Temple and Lehmann bounds for a Coulomb potential with a Gaussian core in the s wave

In the continuum in three dimensions, H = −½∇² + V(r) in atomic units, with V(r) = −1/r + 2e^(−0.25r²). Bound the lowest level E with ℓ = 0, using N-term polynomials in r times r e^(−0.15r) or in r² times r e^(−0.0125r²) as reduced radial functions. Errors are relative to the binding energy.

Bounds are rounded outwards (lower ones down, upper ones up), and Temple's parameter ρ is rounded down. Errors and the gap come from the printed numbers.

Temple's bound, E ≥ ⟨H⟩ − σ²/(ρ − ⟨H⟩) with σ² = ⟨H²⟩ − ⟨H⟩², follows from (H − E)(H − ρ) ≥ 0. It needs a ρ above ⟨H⟩ and no higher than the rest of this sector's spectrum. Interval arithmetic shows V ≥ −0.06409 − 0.002487375/sinh²(0.15r) − 0.2229795 sech²(0.15r). That Pöschl–Teller potential, a constant plus ½[α²s(s − 1)/sinh²(αr) − α²b(b + 1) sech²(αr)] with α = 0.15, s = 0.67 and b = 3.98, adds ½[−α²(b − s − 2n)²] to that constant for n nodes. It therefore has its second level at −0.06409 + ½[−(0.15·1.31)²] ≈ −0.08340, so take ρ = −0.084. For reference, node counting gives −0.118875 < E < −0.118874. The tables give the N-term Ritz upper bound, that state's variance and Temple bound, and Lehmann's lower bound. Brackets give errors from the middle of the node count's interval.

For u = r e^(−0.15r), Hu/u = −0.85/r − 0.01125 + 2e^(−0.25r²). ⟨1/r⟩ = 3/20 = 0.15 and ⟨e^(−0.25r²)⟩ ≈ 0.0252831, so ⟨H⟩ ≈ −0.0881838. The square is 0.7225/r² + 0.019125/r + 0.0001265625 − 3.4e^(−0.25r²)/r − 0.045e^(−0.25r²) + 4e^(−0.5r²), so ⟨H²⟩ ≈ 0.032512500 + 0.002868750 + 0.000126563 − 0.055941724 − 0.001137740 + 0.042768149 ≈ 0.021196 and σ² ≈ 0.013420. Temple subtracts 0.013420/0.0041838 ≈ 3.208.
With u normalized and ru added, the matrices of 1, H and H² are S ≈ [[1, 10], [10, 133.333]], H ≈ [[−0.0881838, −0.861212], [−0.861212, −9.25738]] and G ≈ [[0.0211965, 0.0970372], [0.0970372, 0.802972]]. From the unrounded entries, Ritz's equation is λ² + 0.113729155λ + 0.00223992419 ≈ 0. Lehmann's bound, the best Temple bound in the span, is the root below ρ of det(G − ρH − λ(H − ρS)), here λ² + 3.23271λ + 0.0303438 ≈ 0.
N | Ritz | its σ² | its Temple bound | Lehmann
1 | −0.08818 (26%) | 0.01342 | −3.30 (2680%) | −3.30 (2680%)
2 | −0.08838688 (26%) | 0.0156668650 | −3.66 (2980%) | −3.23 (2620%)
3 | −0.096216 (19%) | 0.006947994 | −0.665 (459%) | −0.339 (185%)
4 | −0.10539 (11%) | 0.003920 | −0.289 (143%) | −0.209 (76%)
6 | −0.1143 (3.8%) | 0.00465 | −0.268 (125%) | −0.200 (68%)
8 | −0.114997 (3.3%) | 0.005920 | −0.306 (157%) | −0.167 (40%)
At N = 8 (2.0 s), the Ritz state's innermost 1% of probability carries 83% of σ², and its outermost 1% carries under 1%.

For u = r e^(−0.0125r²), Hu/u = −1/r + 0.0375 − 0.0003125r² + 2e^(−0.25r²). ⟨1/r⟩ = 0.1√10/√π ≈ 0.178412, ⟨r²⟩ = 60 and ⟨e^(−0.25r²)⟩ = √11/121 ≈ 0.0274101, so ⟨H⟩ ≈ −0.104842. The square is 1/r² − 0.075/r + 0.00140625 + 0.000625r − 0.0000234375r² + 0.00000009765625r⁴ − 4e^(−0.25r²)/r + 0.15e^(−0.25r²) − 0.00125r²e^(−0.25r²) + 4e^(−0.5r²), so ⟨H²⟩ ≈ 0.050000 − 0.013381 + 0.001406 + 0.004460 − 0.001406 + 0.000586 − 0.064877 + 0.004112 − 0.000187 + 0.041565 ≈ 0.022278 and σ² ≈ 0.011286. Temple subtracts 0.011286/0.020842 ≈ 0.5415.
Adding r²u gives S ≈ [[1, 60], [60, 6000]], H ≈ [[−0.104842, −6.46248], [−6.46248, −485.701]] and G ≈ [[0.022278, 0.74234], [0.74234, 46.7524]]. From the unrounded entries, Ritz's equation is λ² + 0.141357λ + 0.00381599 ≈ 0. Lehmann's is λ² + 0.286910λ − 0.0168010 ≈ 0.
N | Ritz | its σ² | its Temple bound | Lehmann
1 | −0.10484 (12%) | 0.01129 | −0.647 (444%) | −0.647 (444%)
2 | −0.105 (12%) | 0.00999 | −0.581 (389%) | −0.337 (183%)
3 | −0.10636 (11%) | 0.008056 | −0.467 (293%) | −0.263 (121%)
4 | −0.1088 (8.5%) | 0.00611 | −0.356 (199%) | −0.208 (75%)
6 | −0.1130 (4.9%) | 0.00372 | −0.242 (104%) | −0.171 (44%)
8 | −0.1157 (2.7%) | 0.00227 | −0.188 (58%) | −0.153 (29%)
At N = 8 (80 ms), the Ritz state's innermost 1% of probability carries 51% of σ², and its outermost 1% carries 5%. The node count's ρ = −0.0534 would take Lehmann's bound to −0.11925 (0.32%).

With ρ = −0.084, the tables give at best −0.153 ≤ E ≤ −0.1157, a gap of 31%.